Chiral Rabi model with a Kerr term: bounds on ⟨σz⟩

A doublet (σz = ±1, σ₊ = σ₋† = |↑⟩⟨↓|) couples to untruncated oscillators a and b. In units of a's quantum,
H = a†a + b†b + σz + 0.05a†²a² + 0.2(aσ₊ + a†σ₋) + 0.2(b†σ₊ + bσ₋).
Enclose ⟨σz⟩ in the lowest of the states that H connects to |0,0,↓⟩ (no quanta in a, none in b).

Bounds are rounded outwards (lower ones down, upper ones up), and pivots are rounded down. Widths come from the printed numbers.

aσ₊ annihilates |0,0,↓⟩, and b†σ₊ and a†σ₋ alternately generate |0,0,↓⟩, |0,1,↑⟩, |1,1,↓⟩, |1,2,↑⟩, |2,2,↓⟩, …. In this chain d(n) = ⟨n|H|n⟩ and β(n) = ⟨n−1|H|n⟩², counting sites from 0.
|j,j,↓⟩: d(2j) = j + j − 1 + 0.05j(j−1) = 0.05j² + 1.95j − 1, β(2j) = 0.04j.
|j,j+1,↑⟩: d(2j+1) = j + (j+1) + 1 + 0.05j(j−1) = 0.05j² + 1.95j + 2, β(2j+1) = 0.04(j+1).
Thus d = −1, 2, 1, 4, 3.1, 6.1, 5.3, 8.3, … and β = 0, 0.04, 0.04, 0.08, 0.08, 0.12, 0.12, 0.16, ….

The lowest state is a trial state for H + εσz, whose lowest level therefore obeys E(ε) ≤ E(0) + ε⟨σz⟩. So E(0) is needed from above, and E(±ε) from below. The state ψ = (100, −7, 1) has Σψ² = 10050 and Σdψ² = −10000 + 98 + 1 = −9901, and the links subtract 2(700√0.04 + 7√0.04) ≥ 282.8, so ⟨H⟩ ≤ (−9901 − 282.8)/10050 ≤ −1.0133. Its own value of σz, (−10000 + 49 − 1)/10050 ≈ −0.990, is no bound.

For ε = 0.05, d(2j) = 0.05j² + 1.95j − 1.05 and d(2j+1) = 0.05j² + 1.95j + 2.05. For any weight q > 0, a link can lower the energy by at most qψ(n)² + (β/q)ψ(n−1)², by a completed square. So H ≥ diag R, with R(n) = d(n) − q(n) − β(n+1)/q(n+1) and q(0) = 0. The weights q(2j) = 1.6j and q(2j+1) = 1.6(j+1) give
R(2j) = 0.05j² + 1.95j − 1.05 − 1.6j − 0.025 = 0.05j² + 0.35j − 1.075,
R(2j+1) = 0.05j² + 1.95j + 2.05 − 1.6(j+1) − 0.025 = 0.05j² + 0.35j + 0.425.
Beyond site 3, R(n) ≥ R(4) = −0.175 ≥ x = −1.0631, so there the pivots of H − x, eliminated inwards by p(n) = d(n) − x − β(n+1)/p(n+1), are at least q(n). From q(4) = 3.2, rounding down:
p(3): 5.1131 − 0.08/3.2 → 5.0881
p(2): 2.0131 − 0.08/5.0881 → 1.9973
p(1): 3.1131 − 0.04/1.9973 → 3.093
p(0): 0.0131 − 0.04/3.093 → 0.0001
All are positive, so E(0.05) ≥ −1.0631.

For ε = −0.05, d(2j) = 0.05j² + 1.95j − 0.95 and d(2j+1) = 0.05j² + 1.95j + 1.95. The same q gives R(2j) = 0.05j² + 0.35j − 0.975 and R(2j+1) = 0.05j² + 0.35j + 0.325. Beyond site 3, R(n) ≥ R(4) = −0.075 ≥ x = −0.964, and from q(4) = 3.2:
p(3): 4.914 − 0.08/3.2 → 4.889
p(2): 2.014 − 0.08/4.889 → 1.9976
p(1): 2.914 − 0.04/1.9976 → 2.8939
p(0): 0.014 − 0.04/2.8939 → 0.0001
So E(−0.05) ≥ −0.964.

Hence ⟨σz⟩ ≥ (−1.0631 + 1.0133)/0.05 = −0.996 and ⟨σz⟩ ≤ (−1.0133 + 0.964)/0.05 = −0.986. With more digits in the energies:
last site kept | ε | lower | upper | width/range of σz
1 | ±0.1 | −0.9928 | −0.9893 | 0.0018
1 | ±0.01 | −1.003 | −0.979 | 0.012
1 | ±0.001 | −1.11 | −0.88 | 0.12
3 | ±0.1 | −0.9917 | −0.9904 | 6.5e-4
3 | ±0.01 | −0.99118 | −0.99105 | 6.5e-5
3 | ±0.001 | −0.991121 | −0.991101 | 1.0e-5
5 | ±0.1 | −0.9917 | −0.9904 | 6.5e-4
5 | ±0.01 | −0.99117 | −0.99105 | 6.0e-5
5 | ±0.001 | −0.991118 | −0.991105 | 6.5e-6

The curvature −E″(0) ≈ 0.012 adds about 0.012|ε| to the width at small ε, while errors in the energies are divided by |ε|. From the row with last site 5 and ε = ±0.001, −0.991118 ≤ ⟨σz⟩ ≤ −0.991105.